A ground-state bootstrap for a spin-½ chain with XXZ, ZXX and XX terms

Each site n ∈ ℤ has a spin ½, with Pauli matrices Xₙ, Yₙ, Zₙ, and

H = Σₙ [XₙXₙ₊₁Zₙ₊₂ + ZₙXₙ₊₁Xₙ₊₂ − 0.5 XₙXₙ₊₁].

Without a trial state, bound ⟨YₙYₙ₊₂⟩ and the energy per site, e, in every translation-invariant ground state.

Bounds are rounded outwards (lower ones down, upper ones up). Widths and percentages come from the printed bounds.

A ground state is stationary and no local operator A can lower its energy, so ⟨[H, A]⟩ = 0 and ⟨A†[H, A]⟩ ≥ 0. Here

[H, Xₙ] = 2i(Xₙ₋₂Xₙ₋₁Yₙ + YₙXₙ₊₁Xₙ₊₂),
[H, Yₙ] = 2i(−0.5Xₙ₋₁Zₙ − 0.5ZₙXₙ₊₁ − Xₙ₋₂Xₙ₋₁Xₙ + Zₙ₋₂Xₙ₋₁Zₙ + Xₙ₋₁ZₙZₙ₊₁ + Zₙ₋₁ZₙXₙ₊₁ − XₙXₙ₊₁Xₙ₊₂ + ZₙXₙ₊₁Zₙ₊₂),
[H, Zₙ] = 2i(0.5Xₙ₋₁Yₙ + 0.5YₙXₙ₊₁ − Zₙ₋₂Xₙ₋₁Yₙ − Xₙ₋₁YₙZₙ₊₁ − Zₙ₋₁YₙXₙ₊₁ − YₙXₙ₊₁Zₙ₊₂).

A semidefinite program over locally translation-invariant density matrices on four spins gives only ⟨YₙYₙ₊₂⟩ ≥ −1. Each line adds one equation, or the real part of one inequality, rescaled and with its strings translated to the origin. It was picked for its gain and brevity, from up to 12 violated ones tried at that step. Its value at the previous optimum and the program's new bound follow.
- A = Z₂ − iX₁Y₂: ⟨4Z₁ + 2X₁X₂ − X₁X₃ − 6X₁X₂Z₃ − 4Z₁X₂X₃ + 2X₁X₃Z₄⟩ ≥ 1 (was 0.00), and still ⟨YₙYₙ₊₂⟩ ≥ −1.
- A = X₁Z₂ − 2iZ₁Y₂: ⟨Z₁ − 5X₁X₂ − 2Z₁Z₂ − 2X₁X₃ − 2Z₁Z₃ + 7X₁X₂Z₃ − X₁Z₂X₃ + 13Z₁X₂X₃ + 2X₁X₂X₃X₄ + 2Y₁Y₂X₃X₄ + 2Z₁X₂Z₃X₄⟩ ≤ 0 (was 8.00), and now ⟨YₙYₙ₊₂⟩ ≥ −0.967.
- A = X₂ − Z₁X₂ + 2iZ₁Y₂: ⟨X₁X₂ − 4X₁X₂Z₃ − 16Z₁X₂X₃ + 4Z₁X₃X₄ − 4Z₁X₂X₃Z₄ + 2Z₁Z₂X₃X₄⟩ ≥ 0 (was −2.93), and now ⟨YₙYₙ₊₂⟩ ≥ −0.963.
- A = Y₁ + 2iZ₁X₂: ⟨8Z₁ + 5X₁X₂ − 2X₁X₃ − 7X₁X₂Z₃ − 15Z₁X₂X₃ + 4Z₁X₂X₄⟩ ≥ 2 (was 0.66), and now ⟨YₙYₙ₊₂⟩ ≥ −0.958.

Starting afresh from e ≤ 1.501:
- A = 2Y₂ + iZ₁X₂: ⟨5X₁X₂ − 2Y₁Y₂ − 13X₁X₂Z₃ + 4Y₁Y₂Z₃ − 15Z₁X₂X₃ + 4Z₁Y₂Y₃ − 4Z₁X₃X₄⟩ ≥ 0 (was −28.33), and now e ≤ 0.544.
- A = Y₂ − iZ₁X₂: ⟨2X₁X₂ + Y₁Y₂ − 4X₁X₂Z₃ − 2Y₁Y₂Z₃ − 6Z₁X₂X₃ − 2Z₁Y₂Y₃ + 2Z₁X₃X₄⟩ ≥ 0 (was −5.75), and now e ≤ 0.182.
- A = X₁Z₂ + 3iY₁Z₂: ⟨16X₁X₂ − 30X₁X₂Z₃ − 13Z₁X₂X₃ + 6Z₁X₂X₃Z₄⟩ ≥ 0 (was −16.62), and now e ≤ 0.075.
The short conditions tried left ⟨YₙYₙ₊₂⟩ ≤ 1 almost or wholly unchanged.

The state may be averaged over complex conjugation and over the Pauli strings that commute with H, which settles many equations. With the remaining ones that fit the window (for single strings A within it), and the inequalities of all A on k adjacent spins, the bounds are as follows. Widths are those of e, relative to the estimate |e| ≈ 1.24872 from the trial state below.

spins | k | equations | ⟨YₙYₙ₊₂⟩ | e | width / |e| | time
3 | 1 | 0 | −1 to 1 | −2.036 to 0.001 | 163% | 0.04 s
4 | 2 | 2 | −0.938 to 0.996 | −1.501 to 0.001 | 120% | 0.06 s
5 | 3 | 10 | −0.110 to 0.576 | −1.288 to −0.467 | 66% | 0.6 s
6 | 3 | 46 | −0.076 to 0.421 | −1.284 to −0.475 | 65% | 4 s

A matrix-product state of bond dimension 32 has ⟨YₙYₙ₊₂⟩ = 0.1755 and proves e ≤ −1.24872. On six spins:

conditions | ⟨YₙYₙ₊₂⟩
equations only | −0.975 to 0.887
equations, k = 1 | −0.975 to 0.887
equations, k = 2 | −0.938 to 0.840
equations, k = 3 | −0.076 to 0.421
e ≤ −1.24872 only | 0.089 to 0.410
equations, k = 3, e ≤ −1.24872 | 0.163 to 0.278

The interval from commutators, of width 0.497, is 1.5 times wider than the one from the trial energy, of width 0.321. On six spins positivity alone gives e ≥ −1.284, and commutators add nothing to these digits. Without a trial state, the best bounds are −0.076 ≤ ⟨YₙYₙ₊₂⟩ ≤ 0.421 and −1.284 ≤ e ≤ −0.475. They come from the first table's row for six spins. The programs' certificates are not printed.